Adsorption–desorption dynamics of a lattice gas with excluded distances

Each site of an infinite chain is empty (0) or holds a particle (1). There may be no pair of particles at distance 2. A configuration's weight has a factor 2 for each particle and 3 for each pair of particles at distance 1. A particle leaves at rate 1, and an empty site fills at the rate new weight/old weight. Bound the generator's gap Δ in equilibrium.

All bounds are rounded outwards (lower ones down, upper ones up). The percentage width comes from the printed bounds, as does the percentage after “at least”, which is rounded down.

Minus the generator is H = Σhᵢ, where hᵢ flips site i (the dot), and is a projector times the sum g of its two rates:
context | 0 → 1 | 1 → 0 | g
00·00 | 2 | 1 | 3
00·10 01·00 | 6 | 1 | 7
Elsewhere its value is forced.
The moves connect all fillings of 3 or more sites, so only constants are invariant.

Path coupling gives Δ ≥ κ if a one-site difference between two copies always heals faster, by κ, than it spreads. It spreads to a neighbour at the difference of that neighbour's two flip rates. The worst contexts, one for each net rate:
context | healing rate | spreading rates at offsets −2,−1,1,2 | net
0000·1000 | 7 | 2, 0, 0, 6 | −1
0000·0011 | 3 | 2, 4, 0, 0 | −3
0001·0010 | 7 | 6, 0, 0, 6 | −5
0000·0001 | 3 | 2, 4, 4, 0 | −7
0000·0000 | 3 | 2, 4, 4, 2 | −9
So it fails.

On 2 free sites (in parentheses) between fixed ones, the nonzero blocks of H are
00(00,01,10,11)00: [[4,−2,−2,0], [−1,7,0,−6], [−1,0,7,−6], [0,−1,−1,2]], characteristic polynomial x(x − 7)(x² − 13x + 34), eigenvalues 0, (13 − √33)/2, 7, (13 + √33)/2
00(00,10)01 (and 1 more with this spectrum): [[2,−2], [−1,1]], eigenvalues 0, 3
00(00,01)10 (and 3 more with this spectrum): [[6,−6], [−1,1]], eigenvalues 0, 7

On 3 free sites, the nonzero blocks of H are
00(000,001,010,011,100,110)00: [[6,−2,−2,0,−2,0], [−1,7,0,−6,0,0], [−1,0,13,−6,0,−6], [0,−1,−1,2,0,0], [−1,0,0,0,7,−6], [0,0,−1,0,−1,2]], characteristic polynomial x(x − 1)(x − 5)(x − 8)(x² − 23x + 124), eigenvalues 0, 1, 5, 8, (23 − √33)/2, …
00(000,010,100,110)01 (and 1 more with this spectrum): [[4,−2,−2,0], [−1,7,0,−6], [−1,0,7,−6], [0,−1,−1,2]], characteristic polynomial x(x − 7)(x² − 13x + 34), eigenvalues 0, (13 − √33)/2, 7, (13 + √33)/2
00(000,001,100)10 (and 1 more with this spectrum): [[8,−6,−2], [−1,1,0], [−1,0,1]], eigenvalues 0, 1, 9
00(000,100)11 (and 2 more with this spectrum): [[2,−2], [−1,1]], eigenvalues 0, 3
01(000,100)01 (and 3 more with this spectrum): [[6,−6], [−1,1]], eigenvalues 0, 7
01(000,001,100)10: [[12,−6,−6], [−1,1,0], [−1,0,1]], eigenvalues 0, 1, 13

The transfer matrix on 00, 01, 10, 11 is [[1,2,0,0], [0,0,1,6], [1,0,0,0], [0,0,1,0]]. From x⁴ − x³ − 2x − 12 = 0 its top eigenvalue is 2.325, with left vector (1, 0.8602, 1.325, 2.220) and right (1, 0.6625, 0.4301, 0.1850). Unrounded, these give P(000) = 0.16864, P(001) = 0.22344, P(010) = 0.06240, P(011) = 0.16104, P(100) = 0.22344, P(110) = 0.16104.

Upper bounds. A test function Σₓe^(ikx)uₓ gives Δ ≤ f/S, its Dirichlet form over its variance, per site. Below, [w] is 1 where the string w occurs and 0 elsewhere. For u = [0] at k = π/2, f sums probability × rate × |change|² over one direction of each move that contributes: (1→0) 0.3845 × 1 × 1. S is the Fourier sum of the covariances at all distances, and both come from unrounded values. The best few distinct bounds from each length of string, with k the best multiple of π/2 or π/3 for each u:
u | mean | covariance at distance 0, 1, … | k | S | f | Δ ≤
[0] | 0.616 | 0.237, 0.0132, −0.148 | π/2 | 0.9775 | 0.3845 | 0.394
[00] | 0.392 | 0.238, 0.0149, −0.0812 | π/2 | 0.7064 | 0.4469 | 0.633
[01] | 0.223 | 0.174, −0.0499, −0.0499 | π/2 | 0.526 | 0.384 | 0.731
[001] | 0.223 | 0.174, −0.0499, −0.0499 | π/2 | 0.526 | 0.384 | 0.731
[011] | 0.161 | 0.135, −0.0259, −0.0259 | π/2 | 0.34634 | 0.32208 | 0.930
[1001] | 0.127 | 0.111, −0.0162, −0.0162, 0.00405 | π/2 | 0.305 | 0.255 | 0.837
Optimizing u on 3, 4, 5, 7, 9 sites (2, 3, 6, 15, 40 parameters, 0.1 s) gives Δ ≤ 0.373, 0.367, 0.272, 0.2696, 0.2693 at k = 23π/48.

Lower bounds. Let εₘ be the least nonzero level of m consecutive terms with the worst fixed boundary. Terms more than 2 apart commute, so their products are ≥ 0, and ‖h‖ ≤ 7. Squaring the block and adding its translates, as Knabe did, then gives Δ ≥ (mεₘ − 2² × 7)/(m − 2), which no length below makes positive. More flexibly, a semidefinite program makes Σᵢⱼhᵢhⱼ/(m − |i − j|) − γΣhᵢ/m + Y⊗1 − 1⊗Y ≥ 0 on the block, where Y acts on the excited states of m − 1 terms, within each class of strings that they connect. Over all translates Y cancels and only distant products are missing, so H² ≥ γH and Δ ≥ γ.
m | largest matrix | εₘ ≥ | that boundary | unknowns in Y | γ | seconds
3 | 6 | 1 | 00…00 | 12 | fails (≈ −4.5) | 0.03
4 | 9 | 0.7791 | 00…00 | 43 | fails (≈ −4.0) | 0.04
5 | 15 | 0.6920 | 00…00 | 130 | fails (≈ −0.37) | 0.07
6 | 25 | 0.6232 | 00…00 | 371 | fails (≈ −0.29) | 0.1
7 | 40 | 0.5843 | 00…00 | 1020 | 0.234 | 0.7
8 | 64 | 0.5134 | 00…00 | 2754 | 0.255 | 6
9 | 104 | 0.4937 | 00…00 | 7344 | 0.2603 | 73

What mattered at m = 7. Each version of that inequality is limited by a worst block state (uncertified), whose products at distance 0, 1, … add up to about the best γ, in units of its energy. With Y = 0 it has 19, ≈0, 31, <1, 31, ≈0, 19% of its energy on successive terms, whereas Y forces equal shares.
version | % of its energy in the leading contexts | products by distance | γ
Y = 0 | 00·10: 44, 01·00: 44, 00·00: 12 | 6.517, −0.146, −8.525, 0.116, 0.690, ≈0, ≈0 | none
no products beyond distance 2 | 00·10: 42.4, 01·00: 42.4, 00·00: 15.2 | 6.394, −0.060, −8.082 | none
full | 00·10: 39, 01·00: 39, 00·00: 22 | 6.101, −0.151, −6.562, 0.071, 0.772, 0.002, 0.002 | 0.234

So 0.2603 ≤ Δ ≤ 0.2693, a width of 3.3% of the upper bound. The level ε₉ exceeds Δ by at least 83%.